Ground state of 24 particles with the Coulomb repulsion 1/r on a cone

24 identical classical particles lie on the cone z = 4ρ, ρ ≤ 1 (ρ is the distance from the z axis). Each of the 276 pairs adds v = 1/r, with r the straight-line distance. Enclose the lowest energy E₀ over all configurations.

Bounds are rounded outwards (lower ones down, upper ones up). Gaps come from the printed bounds.

The tangent in r² at r = 3.07 gives v ≥ 0.48859 − 0.017281r² (rounded outwards). All points lie in a ball of squared radius 289/64, so Σ_pairs r² ≤ 2601, and E₀ ≥ 89.9. A regular 24-gon at ρ = 1 has the distances 0.261, 0.518, 0.765, 1, 1.218, 1.414, 1.587, 1.732, 1.848, 1.932, 1.983, 2. Unrounded, they give v = 3.83, 1.93, 1.31, 1.00, 0.821, 0.707, 0.630, 0.577, 0.541, 0.518, 0.504, 0.500, so E₀ ≤ 303.

The best of 600 numerical descents (point group C1), with its particles grouped by place on the meridian, and with distances and energies from the unrounded positions:
particles | ρ | z | azimuths φ (°) | nearest r | Σv within
1 | 0 | 0 | – | 0.347 | 0
1 | 0.084 | 0.337 | 173 | 0.347 | 0
1 | 0.178 | 0.714 | 353 | 0.459 | 0
1 | 0.255 | 1.021 | 170 | 0.532 | 0
2 | 0.37 | 1.46 to 1.49 | 65 283 | 0.68 to 0.69 | 1.43
1 | 0.507 | 2.026 | 199 | 0.819 | 0
1 | 0.545 | 2.181 | 342 | 0.862 | 0
1 | 0.579 | 2.314 | 99 | 0.884 | 0
4 | 0.73 to 0.76 | 2.91 to 3.03 | 44 150 234 313 | 0.92 to 0.95 | 5.15
11 | 1 | 4 | 0 33 66 98 131 164 196 229 262 294 327 | 0.56 | 48.58
Pairs between rows add 122.28. The total, verified and rounded up, gives E₀ ≤ 177.44.

Let K(x, x′) = Σ_m K_m(s, s′) cos m(φ − φ′), s being the place on the meridian. If each K_m is a positive semidefinite form in a few functions of s, then Σ_ij K, with i = j included, is a sum of squares. Subtracting it and sharing the one-body terms among the pairs gives E₀ ≥ 276 min [v − 2K(x, x′) + W(x) + W(x′)] with W = −K(x, x)/23. With functions adapted to the trial configuration above, a semidefinite program picks K at sampled positions, and the minimum is then bounded rigorously on small cells that cover all positions. Its dual, the relaxed optimum, is a pair distribution that no configuration need have. The table gives its (uncertified) particle count and mean z in zones cut midway between the rows above, omitting zones with under 0.01 and merging neighbours whose means nearly coincide. Gaps are relative to 24a|v′(a)| = 42.6, with a = 0.563 the median nearest distance.
functions for m = 0, 1, … | relaxed optimum | lower bound | gap | seconds
6 3 1 | 3.88 at ≈0, 0.01 at 0.29, 0.62 at 0.8, 0.42 at 1.04, 3.15 at 1.55, 0.04 at 1.96, 1.32 at 2.42, 1.92 at 2.88, 12.64 at 3.96 | 156.4 | 49% | 5.9
8 5 3 2 | 2.6 at ≈0, 0.01 at 0.29, 0.63 at 0.64, 1.99 at 1.01, 1.05 at 1.48, 0.74 at 1.94, 1.39 at 2.17, 0.91 at 2.38, 2.67 at 3.02, 12.01 at 3.99 | 167.64 | 23% | 7.7
11 8 6 4 2 1 1 | 1.62 at ≈0, 0.2 at 0.4, 1.69 at 0.63, 0.93 at 1.19, 1.41 at 1.43, 1.3 at 1.92, 1.27 at 2.2, 0.62 at 2.45, 3.96 at 2.99, 11 at 3.99 | 174.90 | 6.0% | 7.3
13 12 10 8 6 5 3 2 1 1 | 1.34 at ≈0, 1.13 at 0.46, 0.59 at 0.66, 1.46 at 1.1, 1.55 at 1.56, 1.06 at 1.89, 0.81 at 2.18, 1.44 at 2.42, 4.03 at 3.04, 10.59 at 4 | 176.30 | 2.7% | 21
13 12 12 11 10 8 6 5 3 2 1 1 | 1.34 at ≈0, 1.18 at 0.46, 0.6 at 0.69, 1.58 at 1.12, 1.32 at 1.59, 1.15 at 1.88, 0.52 at 2.18, 1.61 at 2.36, 4.12 at 3.03, 10.58 at 4 | 176.36 | 2.5% | 17

A harmonic costs nothing on a thin ring where its own sum vanishes. On the trial's largest row, the unrounded angles give Σ_ij cos m(φ − φ′) = 0.0002, 0.0005, 0.001, 0.001, 2×10⁻⁵, 4×10⁻⁵, 0.003, 0.01, 0.01, 0.02, 120.87 for m = 1 to 11. Of the best kernel's gap of 1.08 (with shares from unrounded values), 17% is the trial's Σ_ij K, led by m = 0 (14%). Passing from sampled positions to whole cells loses 58%, and the rest is pairs above the minimum.

The number n of particles with z < 3.5 is 13 in the trial and 13.42 in the best kernel's relaxed optimum. Once n is fixed, pairs with two, one or no particles there can have separate minima. For n = 13 a new kernel gives 78 × 0.625224 + 143 × 0.645404 + 55 × 0.649108 ≥ 176.76. One more kernel is made for n = 0 to 12 together and one for n = 14 to 24 together (48 s in all), and each n takes the best bound from any kernel, the earlier ones included:
n | E, at least
0 to 10 | 178.43
11 | 177.84
12 | 177.24
13 | 176.76
14 | 176.82
15 | 177.23
16 to 24 | 177.65
Bounds above 177.44 rule out all but n = 12 to 15 for a ground state. In all, 176.76 ≤ E₀ ≤ 177.44, a gap of 1.6% against the tangent's 205%.